Relaxation rate of a birth–death process with cooperatively repressed production

A count n = 0, 1, 2, … rises by one at rate b(n) = 100/(n² + 16) (cooperatively repressed production) and falls by one at rate d(n) = 0.5n + 0.02n(n − 1)(n − 2) (decay + three-body loss). Bound the generator's gap Δ, with no cut-off on n.

Bounds are rounded outwards (lower ones down, upper ones up), and the constant B in Hardy's inequality is rounded up. Percentages come from the printed bounds.

For any observable f, the differences f(n+1) − f(n) decay under a tridiagonal matrix whose row n is −d(n), a(n) = b(n) + d(n+1), −b(n+1). Constants drop out, so its lowest level is Δ. A positive trial vector with successive ratios v(n) gives Chen's Barta-type bound Δ ≥ inf κ(n), κ = a(n) − d(n)/v(n−1) − b(n+1)v(n).
With v = 1, κ = (3n⁶ + 3n⁵ + 118n⁴ + 47n³ + 1545n² + 9984n + 11800)/[50(n² + 2n + 17)(n² + 16)], and runs 59/68, 47/34, 1.62, 1.735, 1.91, 2.22, …. Its least value is at n = 0, so Δ ≥ 59/68.

From π(n+1)/π(n) = b(n)/d(n+1), the equilibrium π runs 0.00086, 0.011, 0.063, 0.194, 0.313, 0.264, 0.119, 0.030, 0.0043, …, with median 4. Hardy's inequality gives Δ ≥ 1/(4B), where B is the largest product of a tail's probability and the resistance Σ1/(πb) between it and the median. From the unrounded π, the largest on each side are 0.2686 × 1.288 for n ≤ 3 and 0.4184 × 1.022 for n ≥ 5. So Δ ≥ 1/(4 × 0.428) ≥ 0.584.

To force κ ≥ x, take p(n) = b(n+1)v(n) from the pivots p(n) = a(n) − x − b(n)d(n)/p(n−1):
n | b | d | a | p at x = 1.91, rounded down | at 1.92, up
0 | 6.25 | 0 | 6.75 | 4.84 | 4.83
1 | 100/17 | 0.5 | 117/17 | 4.364 | 4.354
2 | 5 | 1 | 6.62 | 3.564 | 3.552
3 | 4 | 1.62 | 6.48 | 2.751 | 2.736
4 | 3.125 | 2.48 | 6.825 | 2.097 | 2.073
5 | 100/41 | 3.7 | 1607/205 | 1.625 | 1.566
6 | 25/13 | 5.4 | 1251/130 | 1.322 | 1.072
7 | 20/13 | 7.7 | 3984/325 | 1.387 | −0.712
8 | 1.25 | 10.72 | 15.83 | – | –
As p(7) ≥ b(8), continue with v = 1. Then κ(8 + j) − 1.91 ≥ (6j⁶ + 294j⁵ + 6045j⁴ + 66432j³ + 406515j² + 1301840j + 1683200)/[100(j² + 16j + 80)(j² + 18j + 97)] ≥ 0, so Δ ≥ 1.91. The pivot −0.712 shows that a finite block has a level at or below 1.92, so Δ ≤ 1.92.

The same two tests, with x optimized:
pivots kept | tail v | Δ ≥ | Δ ≤ | width over the best upper bound | seconds
1 | 1 | 0.867 | 6.76 | 308% | 0.2
3 | 1 | 1.56 | 3.96 | 125% | 0.2
4 | 1 | 1.67 | 3.07 | 73% | 0.2
6 | 1 | 1.861 | 2.09 | 12% | 0.1
7 | 1 | 1.902 | 1.950 | 2.5% | 0.2
9 | 1 | 1.91249 | 1.91288 | 0.020% | 0.2
10 | 1 | 1.91256 | 1.91259 | 0.0016% | 0.2

So 1.91256 ≤ Δ ≤ 1.91259, a width of 0.0016% of the upper bound. Hardy reaches 31% of that bound, and v = 1 reaches 45%. The test function n has ⟨b⟩/Var n ≈ 3.06/1.58, about 1.01 times that bound (uncertified).